Testing seven moments of three qubits

X, Y, Z are Pauli matrices. Does any state have these means?
  (a) ⟨X₂Z₃⟩ = −0.1, ⟨Z₁X₂⟩ = −0.5, ⟨Z₁Z₂⟩ = 0, ⟨Z₁Z₃⟩ = 0.1, ⟨X₁X₂X₃⟩ = 0.5, ⟨Y₁X₂Y₃⟩ = 0.3, ⟨Y₁Z₂Y₃⟩ = −0.1
  (b) ⟨X₂Z₃⟩ = −0.5, ⟨Z₁X₂⟩ = 0.8, ⟨Z₁Z₂⟩ = −0.5, ⟨Z₁Z₃⟩ = −0.2, ⟨X₁X₂X₃⟩ = 0, ⟨Y₁X₂Y₃⟩ = −0.4, ⟨Y₁Z₂Y₃⟩ = 0.4
  (c) ⟨X₂Z₃⟩ = 0.3, ⟨Z₁X₂⟩ = −0.7, ⟨Z₁Z₂⟩ = −0.6, ⟨Z₁Z₃⟩ = 0.2, ⟨X₁X₂X₃⟩ = −0.4, ⟨Y₁X₂Y₃⟩ = −0.2, ⟨Y₁Z₂Y₃⟩ = 0.6
  (d) ⟨X₂Z₃⟩ = 0.1, ⟨Z₁X₂⟩ = 0.1, ⟨Z₁Z₂⟩ = −0.8, ⟨Z₁Z₃⟩ = −0.6, ⟨X₁X₂X₃⟩ = 0.4, ⟨Y₁X₂Y₃⟩ = 0.7, ⟨Y₁Z₂Y₃⟩ = 0.5

(a) For A = x₁ + x₂·Z₁X₂ + x₃·Z₁Z₂ + x₄·X₂Z₃ + x₅·iX₁Y₃ with real x, every state has ⟨A†A⟩ = xᵀMx ≥ 0. Here Mᵢⱼ is the real part of ⟨Oᵢ†Oⱼ⟩, for the operators O in A:
  M₁₁ = 1; M₁₂ = ⟨Z₁X₂⟩; M₁₃ = ⟨Z₁Z₂⟩; M₁₄ = ⟨X₂Z₃⟩; M₁₅ = 0
  M₂₂ = 1; M₂₃ = 0; M₂₄ = ⟨Z₁Z₃⟩; M₂₅ = −⟨Y₁X₂Y₃⟩
  M₃₃ = 1; M₃₄ = 0; M₃₅ = −⟨Y₁Z₂Y₃⟩
  M₄₄ = 1; M₄₅ = ⟨X₁X₂X₃⟩
  M₅₅ = 1
With the given numbers, M = [[1, −0.5, 0, −0.1, 0], [−0.5, 1, 0, 0.1, −0.3], [0, 0, 1, 0, 0.1], [−0.1, 0.1, 0, 1, 0.5], [0, −0.3, 0.1, 0.5, 1]]. No principal 2 × 2 minor is negative. Completing squares,
  10xᵀMx = (1/10)(10x₃ + x₅)² + (1/10)(10x₁ − 5x₂ − x₄)² + (1/30)(15x₂ + x₄ − 6x₅)² + (1/555)(74x₄ + 39x₅)² + (441/74)x₅².

No square has a negative coefficient, which proves nothing by itself. But the means are those of |↑↑↑⟩ + 2|↑↑↓⟩ − 3|↑↓↑⟩ − |↑↓↓⟩ + 2|↓↓↑⟩ + |↓↓↓⟩ (with Z = 1 on ↑), of squared norm 20.

(b) With the given numbers, M = [[1, 0.8, −0.5, −0.5, 0], [0.8, 1, 0, −0.2, 0.4], [−0.5, 0, 1, 0, −0.4], [−0.5, −0.2, 0, 1, 0], [0, 0.4, −0.4, 0, 1]]. Completing squares,
  10xᵀMx = (2/5)(2x₂ − 2x₃ + 5x₅)² + (1/10)(−5x₁ − 2x₂ + 10x₄)² + (1/30)(15x₁ + 14x₂ − 10x₃)² + (2/165)(11x₂ + 47x₃)² − (1194/55)x₃².

The squared forms are independent, so a negative coefficient makes xᵀMx negative for some x, and no state has these means. For example, A = 1 − Z₁X₂ + Z₁Z₂ + iX₁Y₃ demands 4 − 2⟨Z₁X₂⟩ + 2⟨Z₁Z₂⟩ + 2⟨Y₁X₂Y₃⟩ − 2⟨Y₁Z₂Y₃⟩ ≥ 0, but 4 − 2·0.8 + 2·(−0.5) + 2·(−0.4) − 2·0.4 = −0.2.

(c) With the given numbers, M = [[1, −0.7, −0.6, 0.3, 0], [−0.7, 1, 0, 0.2, 0.2], [−0.6, 0, 1, 0, −0.6], [0.3, 0.2, 0, 1, −0.4], [0, 0.2, −0.6, −0.4, 1]]. Completing squares,
  10xᵀMx = (2/5)(−3x₁ + 5x₃ − 3x₅)² + (1/10)(−7x₁ + 10x₂ + 2x₄ + 2x₅)² + (1/150)(15x₁ + 44x₄ − 22x₅)² + (1/3900)(77x₄ + 104x₅)² − (251/52)x₄².

No state has these means: A = 3 + 2Z₁X₂ + 2Z₁Z₂ − X₂Z₃ demands 18 + 12⟨Z₁X₂⟩ + 12⟨Z₁Z₂⟩ − 6⟨X₂Z₃⟩ − 4⟨Z₁Z₃⟩ ≥ 0, but 18 + 12·(−0.7) + 12·(−0.6) − 6·0.3 − 4·0.2 = −0.2.

(d) With the given numbers, M = [[1, 0.1, −0.8, 0.1, 0], [0.1, 1, 0, −0.6, −0.7], [−0.8, 0, 1, 0, −0.5], [0.1, −0.6, 0, 1, 0.4], [0, −0.7, −0.5, 0.4, 1]]. Completing squares,
  10xᵀMx = (1/10)(−8x₁ + 10x₃ − 5x₅)² + (1/10)(x₁ + 10x₂ − 6x₄ − 7x₅)² + (1/260)(−33x₁ − 2x₄ + 26x₅)² + (1/4316)(35x₁ + 166x₄)² − (807/830)x₁².

No state has these means: A = 3 + Z₁X₂ + 4Z₁Z₂ − X₂Z₃ + 3iX₁Y₃ demands 36 + 6⟨Z₁X₂⟩ + 24⟨Z₁Z₂⟩ − 6⟨X₂Z₃⟩ − 2⟨Z₁Z₃⟩ − 6⟨Y₁X₂Y₃⟩ − 24⟨Y₁Z₂Y₃⟩ − 6⟨X₁X₂X₃⟩ ≥ 0, but 36 + 6·0.1 + 24·(−0.8) − 6·0.1 − 2·(−0.6) − 6·0.7 − 24·0.5 − 6·0.4 = −0.6.